Two-dimensional Be³⁺ in a strip of width 5, odd in x and z: a lower bound from the local energy, built term by term

An electron moves in the xz plane at distance r from a charge 4 fixed at the origin, and at distance ρ from the z axis. A hard wall confines it to ρ ≤ 2.5. E is the lowest level that is odd in x and z. In atomic units
  H = −∇²/2 + V, with V = −4/r.
A large variational calculation gives E ≈ −1.16798 (computed). The task is to prove a lower bound without a basis set.

The configurations are 0 ≤ ρ ≤ r with ρ ≤ 2.5. The lowest state is unique and has no nodes beyond those that its symmetry forces, so it is χ times a function of r and ρ², where χ = xz. As ∇²χ = 0, ∇²(χf) = χΔf, where Δf = ∇²f + 2∇χ·∇f/χ. Then, off the axis,
  |∇r|² = 1, |∇ρ|² = 1, ∇r·∇ρ = ρ/r, Δr = 5/r, Δρ = 2/ρ.

The local energy of φ = χ exp(−S) is
  W = Hφ/φ = V + ΔS/2 − |∇S|²/2.
For any state ψ of this form, integration by parts gives ⟨ψ|H − W|ψ⟩ = ∫|∇ψ − ψ∇φ/φ|²/2 ≥ 0, so E ≥ inf W (Barta's inequality). Here S must be finite inside the region. It may have cusps, but no kink across a line, which would add a delta function to W. W is concave in the coefficients of S, so optimizing them is a convex problem with one constraint for each configuration, and only a few constraints are active. Adding a multiple of f to S changes W at the rate Δf/2 − ∇S·∇f. It can raise the best bound by at most its coefficient times the sum of these rates, weighted by the active constraints' Lagrange multipliers. Limits are for ε → 0⁺. Where W diverges, the constraint is that its leading coefficient is not negative, and the rates are those of that coefficient. The rates use the printed coefficients. Multipliers and optimized values are only computed. The multipliers add up to 1, apart from those where W diverges, and negligible ones are left out. “Proved” means that W ≥ the bound, with its denominators cleared, was verified rigorously for all configurations by Bernstein subdivision. Proved bounds are rounded down, and the gaps and their percentages come from the bounds and E as printed.

Start with S = αr + β ln(6.25 − ρ²), for which
  W = (5α − 8)/(2r) − α²/2 − 3β/(6.25 − ρ²) + 2αβρ²/(r(6.25 − ρ²)) − 2(β² + β)ρ²/(6.25 − ρ²)².
With β = 0 and α = 1.6, E ≥ −1.28 is proved, which leaves a gap of 0.11 to the computed E.
W is then constant, so every configuration is active.

Each new term comes from a scan of simple ones, with constants sized from the variational wave function. Every candidate in turn is added, with all the coefficients roughly optimized, and one is picked by how much of the gap it closes, with a penalty for a long Δf. The other candidates shown are sampled afterwards, favouring those that gain, but leaving out any that beat it or nearly tie. Pairs of the candidates shown are tried too, though some may be skipped. A pair is kept only if it looks clearly better than those tried that include the term picked and have no tiny coefficient. The search also tries dropping a term that it added earlier, or changing any constant in it. These tries are reported only when they are adopted.

Round 1. About 55 candidates are tried for a term γf, including these:
  f = ρ²/(5 + r), Δf = 6/(5 + r) − 9ρ²/(r(5 + r)²) + 2ρ²/(5 + r)³.
  f = ρ², Δf = 6.
  f = ρ⁴/(0.5 + r)³, Δf = 20ρ²/(0.5 + r)³ − 39ρ⁴/(r(0.5 + r)⁴) + 12ρ⁴/(0.5 + r)⁵.
  f = rρ²/(2 + r), Δf = 6r/(2 + r) + 9ρ²/(r(2 + r)) − 11ρ²/(2 + r)² + 2rρ²/(2 + r)³.
With all the coefficients optimized again:
  f | best γ | bound
  ρ²/(5 + r) | −0.38 | −1.254
  ρ² | −0.090 | −1.250
  ρ⁴/(0.5 + r)³ | −0.16 | −1.262
  rρ²/(2 + r) | no gain (meaning under about 1% of what is left to gain)
Keep ρ², so that S = αr + β ln(6.25 − ρ²) + γρ².
With γ = −0.09, β = −0.63 and α = 1.6, E ≥ −1.253 is proved, which leaves a gap of 0.085.
At the optimum, the active constraints are:
  (1) r = 1/ε, ρ = 0 (far away, along the axis): W → −α²/2 − 12β/25 + 3γ, multiplier 0.43
  (2) r = 1.77, ρ = 1.77 (perpendicular to the axis): multiplier 0.39
  (3) r = 0.38, ρ = 0.38 (perpendicular to the axis): multiplier 0.18
Constraint (2) lies on r = ρ, where
  W = (5α − 8)/(2ρ) + 3γ − 12β/(25 − 4ρ²) − 32βρ²/(25 − 4ρ²)² − (α + 2γρ − 8βρ/(25 − 4ρ²))²/2.

Round 2. About 55 candidates are tried for a term δf, including these:
  f = ρ⁶/r⁵, Δf = 42ρ⁴/r⁵ − 55ρ⁶/r⁷.
  f = ρ⁴/r, Δf = 20ρ²/r − 11ρ⁴/r³.
  f = ρ⁴/(r³(5 + r)), Δf = 20ρ²/(r³(5 + r)) − 27ρ⁴/(r⁵(5 + r)) − 7ρ⁴/(r⁴(5 + r)²) + 2ρ⁴/(r³(5 + r)³).
  f = ρ⁴/r², Δf = 20ρ²/r² − 20ρ⁴/r⁴.
  f = ρ⁴/(0.5 + r), Δf = 20ρ²/(0.5 + r) − 13ρ⁴/(r(0.5 + r)²) + 2ρ⁴/(0.5 + r)³.
  f = r³, Δf = 21r. It makes ε⁴W → −9δ²/2 at r = 1/ε, ρ = 0, so δ = 0.
  f = ρ⁴, Δf = 20ρ².
With all the coefficients optimized again:
  f | rates at (1), (2), (3) | weighted sum | best δ | bound
  ρ⁶/r⁵ | 0, −5.7, −19 | −5.6 | −0.024 | −1.230
  ρ⁴/r | 0, −11, 1.0 | −4.1 | −0.017 | −1.213
  ρ⁴/(r³(5 + r)) | 0, −0.58, −2.1 | −0.60 | −0.20 | −1.239
  ρ⁴/r² | 0, −7.1, −1.2 | −3.0 | −0.026 | −1.218
  ρ⁴/(0.5 + r) | 0, −8.1, 0.85 | −3.0 | −0.023 | −1.217
  ρ⁴ | 0, −13, 1.1 | −4.9 | −0.0050 | −1.234
Keep ρ⁴/r, so that S = αr + β ln(6.25 − ρ²) + γρ² + δρ⁴/r.
With δ = −0.017, γ = −0.12, β = −0.968 and α = 1.62, E ≥ −1.216 is proved, which leaves a gap of 0.048.
At the optimum, the active constraints are:
  (1) r = 1.25, ρ = 1 (at 53° to the axis): multiplier 0.86
  (2) r = 1/ε, ρ = 0 (far away, along the axis): W → −α²/2 − 12β/25 + 3γ, multiplier 0.1
  (3) r = 2.13, ρ = 2.13 (perpendicular to the axis): multiplier 0.04

Round 3. About 55 candidates are tried for a term ηf, including these:
  f = r³. It makes ε⁴W → −9η²/2 at r = 1/ε, ρ = 0, so η = 0.
  f = ρ⁶, Δf = 42ρ⁴.
  f = ρ⁴/r³, Δf = 20ρ²/r³ − 27ρ⁴/r⁵.
  f = ρ²/(5 + r)², Δf = 6/(5 + r)² − 18ρ²/(r(5 + r)³) + 6ρ²/(5 + r)⁴.
  f = ρ²/(10 + r²), Δf = 6/(10 + r²) − 20ρ²/(10 + r²)² + 8r²ρ²/(10 + r²)³.
  f = ρ⁴.
One more from the sample is left out, because its weighted sum of rates is unreliable.
With all the coefficients optimized again:
  f | rates at (1), (2), (3) | weighted sum | best η | bound
  ρ⁶ | 13, 0, −430 | −6.0 | −0.00023 | −1.212
  ρ⁴/r³ | −0.051, 0, −4.9 | −0.24 | no gain
  ρ²/(5 + r)² | −0.0075, 0, −0.18 | −0.014 | −3.6 | −1.200
  ρ²/(10 + r²) | −0.018, 0, −0.64 | −0.041 | −1.3 | −1.198
  ρ⁴ | 4.5, 0, −82 | 0.59 | no gain
Keep ρ²/(10 + r²), so that S = αr + β ln(6.25 − ρ²) + γρ² + δρ⁴/r + ηρ²/(10 + r²).
With η = −1.3, δ = −0.025, γ = 0.02, β = −0.836 and α = 1.62, E ≥ −1.2 is proved, which leaves a gap of 0.032.
At the optimum, the active constraints are:
  (1) r = 1.23, ρ = 0.8 (at 41° to the axis): multiplier 0.73
  (2) r = 2.09, ρ = 1.43 (at 43° to the axis): multiplier 0.2
  (3) r = 2.1, ρ = 2.1 (perpendicular to the axis): multiplier 0.07

Round 4. The term ρ² now adds little, as the others alone can reach −1.1990.
Drop it, so that S = αr + β ln(6.25 − ρ²) + δρ⁴/r + ηρ²/(10 + r²).
With η = −1.1, δ = −0.023, β = −0.84 and α = 1.624, E ≥ −1.2 is proved, which leaves a gap of 0.032.
At the optimum, the active constraints are:
  (1) r = 1.35, ρ = 0.89 (at 41° to the axis): multiplier 0.92
  (2) r = 2.1, ρ = 2.1 (perpendicular to the axis): multiplier 0.08

Round 5. About 55 candidates are tried for a term γf, including these:
  f = ρ⁶.
  f = ρ⁴/(5 + r), Δf = 20ρ²/(5 + r) − 13ρ⁴/(r(5 + r)²) + 2ρ⁴/(5 + r)³.
  f = ln(5 + r), Δf = 5/(r(5 + r)) − 1/(5 + r)².
  f = ln(1 + ρ²), Δf = 6/(1 + ρ²) − 4ρ²/(1 + ρ²)².
One more from the sample is left out, because its weighted sum of rates is unreliable.
With all the coefficients optimized again:
  f | rates at (1), (2) | weighted sum | best γ | bound
  ρ⁶ | 9.3, −330 | −18 | −0.00044 | −1.194
  ρ⁴/(5 + r) | 0.69, −9.5 | −0.13 | −0.12 | −1.187
  ln(5 + r) | 0.013, −0.27 | −0.0096 | −0.65 | −1.194
  ln(1 + ρ²) | 0.041, −2.1 | −0.13 | −0.054 | −1.193
Keep ρ⁴/(5 + r), so that S = αr + β ln(6.25 − ρ²) + δρ⁴/r + ηρ²/(10 + r²) + γρ⁴/(5 + r).
With γ = −0.116, η = −1.47, δ = 0.006, β = −1 and α = 1.62, E ≥ −1.1877 is proved, which leaves a gap of 0.020.

In all, S = 1.62r − ln(6.25 − ρ²) + 0.006ρ⁴/r − 1.47ρ²/(10 + r²) − 0.116ρ⁴/(5 + r)
gives E ≥ −1.1877. The gap is 18% of the first one. Optimized, all the terms give −1.1868, and leaving out one that was added earlier would give:
  without ρ⁴/r: −1.189
  without ρ²/(10 + r²): −1.244